Thermal correlation of the spin-½ Kitaev–Heisenberg model on the square–octagon lattice at T = 25

The infinite square–octagon lattice has sites A, B, C and D in each cell (x,y). With a bare letter meaning cell 0, the bonds of type 1 are the translates of A–B and C–D; those of type 2 are the translates of A–C and B–D; those of type 3 are the translates of A–D(0,−1) and B–C(−1,0). Each site has Pauli matrices X, Y, Z, and H is the sum of −5 XᵢXⱼ − YᵢYⱼ − ZᵢZⱼ over bonds of type 1, −XᵢXⱼ − 5 YᵢYⱼ − ZᵢZⱼ over bonds of type 2 and −XᵢXⱼ − YᵢYⱼ − 5 ZᵢZⱼ over bonds of type 3. Bound ⟨X₁X₂⟩, where spin 1 is on A and spin 2 is on B, in any equilibrium state at temperature T = 25 that has all of H's symmetries.

Bounds are rounded outwards (lower ones down, upper ones up), unless marked "about". Gaps come from the printed numbers.

In equilibrium no local operator a can lower the free energy, which gives the energy–entropy balance ⟨a†[H,a]⟩/T ≥ ⟨a†a⟩ ln(⟨a†a⟩/⟨aa†⟩). The right side is convex, and so at least its tangent (1 + t)⟨a†a⟩ − c⟨aa†⟩ whenever c ≥ eᵗ.

Number the nearby sites 3 = C, 4 = D(0,−1), 5 = D, 6 = C(−1,0). Then [H, X₁] = 2iZ₁Y₂ − 2iY₁Z₂ + 10iZ₁Y₃ − 2iY₁Z₃ + 2iZ₁Y₄ − 10iY₁Z₄ and [H, Z₁] = 10iY₁X₂ − 2iX₁Y₂ + 2iY₁X₃ − 10iX₁Y₃ + 2iY₁X₄ − 2iX₁Y₄, and so on. Symmetry, with complex conjugation, reduces the averages needed below to m₁ = ⟨X₁X₂⟩, m₂ = ⟨Z₁Z₂⟩, m₃ = ⟨Y₁Y₂⟩, m₄ = ⟨X₁X₄⟩, m₅ = ⟨Z₁Z₄⟩, m₆ = ⟨X₂X₃⟩, m₇ = ⟨X₂X₄⟩, m₈ = ⟨Y₂Y₄⟩, m₉ = ⟨Z₂Z₃⟩ and m₁₀ = ⟨Z₂Z₄⟩. Each inequality is scaled to whole numbers.

For a lower bound:
a = Z₂ − Z₁ has ⟨a†a⟩ = 2 − 2m₂, ⟨aa†⟩ = 2 − 2m₂ and ⟨a†[H,a]⟩ = 44m₁ + 28m₃ + 8m₄, and with t = 0, c = 1 gives 11m₁ + 7m₃ + 2m₄ ≥ 0.
a = −iY₂ + X₁Z₂ has ⟨a†a⟩ = 2 − 2m₁, ⟨aa†⟩ = 2 + 2m₁ and ⟨a†[H,a]⟩ = −20 + 40m₁ + 8m₂ + 8m₃ + 8m₄ + 20m₅ − 4m₆ − 4m₇, and with t = 1/8, c = 17/15 gives −235 + 1835m₁ + 96m₂ + 96m₃ + 96m₄ + 240m₅ − 48m₆ − 48m₇ ≥ 0.
a = Z₂ − iX₁Y₂ + Z₁ has ⟨a†a⟩ = 3 − 2m₁ + 2m₂ + 2m₃, ⟨aa†⟩ = 3 + 2m₁ + 2m₂ − 2m₃ and ⟨a†[H,a]⟩ = −16 + 56m₁ − 12m₂ − 8m₃ + 12m₄ + 20m₅ + 16m₆ − 4m₇ + 4m₈, and with t = 1/8, c = 17/15 gives −369 + 4054m₁ − 278m₂ − 2902m₃ + 288m₄ + 480m₅ + 384m₆ − 96m₇ + 96m₈ ≥ 0.
The positive operator (1 − X₁X₄)(1 − Y₁Y₄) gives 1 − 2m₄ − m₅ ≥ 0.
Added with weights 357, 3, 1, 627, these make −447 + 13486m₁ + 10m₂ − 115m₃ + 36m₄ + 573m₅ + 240m₆ − 240m₇ + 96m₈ ≥ 0. As no m exceeds 1 in size, m₁ ≥ −863/13486, about −0.064.

For an upper bound:
a = −iY₂ − X₁Z₂ − iY₁ − Z₁X₂ has ⟨a†a⟩ = 4 + 4m₁ − 4m₂ + 4m₃, ⟨aa†⟩ = 4 − 4m₁ + 4m₂ + 4m₃ and ⟨a†[H,a]⟩ = 32 + 72m₁ − 24m₂ + 40m₃ + 16m₄ + 40m₅ + 48m₆ + 8m₇ + 8m₈ − 8m₉ − 40m₁₀, and with t = 1, c = 11/4 gives 107 − 403m₁ + 451m₂ + 115m₃ + 16m₄ + 40m₅ + 48m₆ + 8m₇ + 8m₈ − 8m₉ − 40m₁₀ ≥ 0.
a = −iY₂ − X₁Z₂ + iY₁ + Z₁X₂ has ⟨a†a⟩ = 4 + 4m₁ + 4m₂ − 4m₃, ⟨aa†⟩ = 4 − 4m₁ − 4m₂ − 4m₃ and ⟨a†[H,a]⟩ = 48 + 88m₁ + 56m₂ − 40m₃ + 16m₄ + 40m₅ − 32m₆ + 8m₇ − 8m₈ + 8m₉ + 40m₁₀, and with t = 1, c = 11/4 gives 123 − 387m₁ − 419m₂ − 115m₃ + 16m₄ + 40m₅ − 32m₆ + 8m₇ − 8m₈ + 8m₉ + 40m₁₀ ≥ 0.
The positive operator (1 − X₁X₄)(1 − Y₁Y₄) gives 1 − 2m₄ − m₅ ≥ 0.
Added with weights 11, 12, 178, these make 2831 − 9077m₁ − 67m₂ − 115m₃ + 12m₄ + 742m₅ + 144m₆ + 184m₇ − 8m₈ + 8m₉ + 40m₁₀ ≥ 0. As no m exceeds 1 in size, m₁ ≤ 4151/9077, about 0.457.

Imposing this for every a on k connected sites, at 12 equally spaced t up to ±0.6875, with stationarity and positive density matrices on k + 1 sites, is a semidefinite program. Gaps are relative to a 14-site cluster's uncertified 0.19.
k | shapes of k sites | unknown averages | m₁ ≥ | m₁ ≤ | gap | time
1 | 1 | 5 | −0.316 | 1.000 | 693% | 0.09 s
2 | 2 | 10 | 0.105 | 0.303 | 104% | 0.2 s
3 | 2 | 102 | 0.131 | 0.251 | 63% | 2 s

At k = 3, the range is [−0.708, 0.708] without the balance inequalities, [0.127, 0.498] with only the negative t, [0.115, 0.251] with only the positive t, and [0.129, 0.253] with four t up to ±0.5625. Leaving out stationarity changes neither end by as much as 0.001. At other temperatures, with the t spaced to suit, it is [0.045, 0.054] at T = 100, [0.082, 0.116] at T = 50, [0.169, 0.487] at T = 25/2 and [0.187, 0.650] at T = 25/4.